A Delsarte–Yudin test of an extended cyclic code of length 16 and dimension 7 over GF(2) as a ground state of 1/r on S¹⁵

N = 128 classical particles lie on the unit sphere in ℝ¹⁶, and r is the chord between two. The energy E sums 1/r over all 8128 pairs, and E₀ is its minimum. The candidate is the sequences of length 15 over GF(2) that obey the linear recurrence with characteristic polynomial z⁷ + z⁶ + z⁴ + 1, each followed by its sum, with each symbol replaced by ±1 and the whole vector normalized.

Bounds are rounded outwards (lower ones down, upper ones up). Unlike other decimals, differences from a bound (also as percentages) use its printed value.

Words that differ in w places have the inner product 1 − (1/8)w. The code is linear, and listing it gives each word's partners as 48 at w = 6, 30 at w = 8, 48 at w = 10, 1 at w = 16.

With t = x·y = 1 − r²/2, a pair has f(t) = 1/(2 − 2t)^(1/2). The zonal polynomials of S¹⁵ are P₁ = t, P₂ = (16t² − 1)/15, P₃ = (6t³ − t)/5, P₄ = (120t⁴ − 36t² + 1)/85, … Decimals are calculated from unrounded values, and then rounded.
t | partners n | f | P₂ | P₃ | P₄
−1 | 1 | 0.5 | 1 | −1 | 1
−1/4 | 48 | 0.6324555 | 0 | 1/32 | −5/544
0 | 30 | 0.7071068 | −1/15 | 0 | 1/85
1/4 | 48 | 0.8164966 | 0 | −1/32 | −5/544
So E/N = ½ Σ n f = 45.63145. The candidate's structure factors S_k = 1 + Σ n P_k are S₁ = 0, S₂ = 0, S₃ = 0, S₄ = 25/17, so it's a 3-design. Any configuration's S_k are sums of squares, and for h = Σ c_k P_k,
2E/N = 128c₀ − h(1) + Σ n (f − h) + Σ_(k≥1) c_k S_k.
A bound needs h ≤ f and c₁, c₂, … ≥ 0.

Interpolating f at its own −1, −1/4, −1/4, 0, 0, 1/4, 1/4 gives Newton coefficients 0.5, 0.1766074, 0.1018331, 0.08065802, 0.06855174, 0.07835789, 0.0926669, and h = 0.7260194 + 0.3983651 P₁ + 0.3143872 P₂ + 0.2571593 P₃ + 0.1851445 P₄ + 0.1125428 P₅ + 0.04251621 P₆. It proves E₀/N ≥ 45.4471, and misses the candidate by (c₄S₄ + c₆S₆)/2 ≈ 0.184.

In an ideal 3-design, the 127 partners would have Σt = −1, Σt² = 7, Σt³ = −1. Gauss quadrature puts them at the roots of 37t² + 5t − 2, that is at −0.3097, 0.1745, with weights 47.84, 79.16. Let h touch f nearby. The divided differences of f at −1/3, −1/3, 1/5, 1/5 are
order 0: 0.6123724, 0.6123724, 0.7905694, 0.7905694
order 1: 0.2296397, 0.3341193, 0.4941059
order 2: 0.1958994, 0.2999748
order 3: 0.1951414
Newton's products expand as
t + 1/3 = 1/3 + P₁
(t + 1/3)² = 25/144 + (2/3) P₁ + (15/16) P₂
(t + 1/3)²(t − 1/5) = 1/144 + (13/90) P₁ + (7/16) P₂ + (5/6) P₃
So h = 0.7242844 + 0.3884263 P₁ + 0.26903 P₂ + 0.1626178 P₃. The slack f − h = (t + 1/3)²(t − 1/5)² f⁽⁴⁾(ξ)/24 is nonnegative, like every derivative of f. Hence E₀/N ≥ (128c₀ − h(1))/2 ≈ (128 × 0.7242844 − 1.544359)/2, and
45.5820 ≤ E₀/N ≤ 45.6315.

These bounds differ by 0.0495, which is 10% of the 0.488 saved over random positions. Of the slack, 58.4% comes from t = −1, 9.5% from t = −1/4, 23.0% from t = 0 and 9.1% from t = 1/4. The candidate is not a ground state: numerical descent reaches a verified E/N ≤ 45.5995, which is below the candidate's E/N by 0.0320, or 65% of the gap. So 45.5820 ≤ E₀/N ≤ 45.5995.

Lower degrees give 44.72 (degree 1, contacts at −0.008) and 45.25 (degree 2, contacts at −1, 0.048).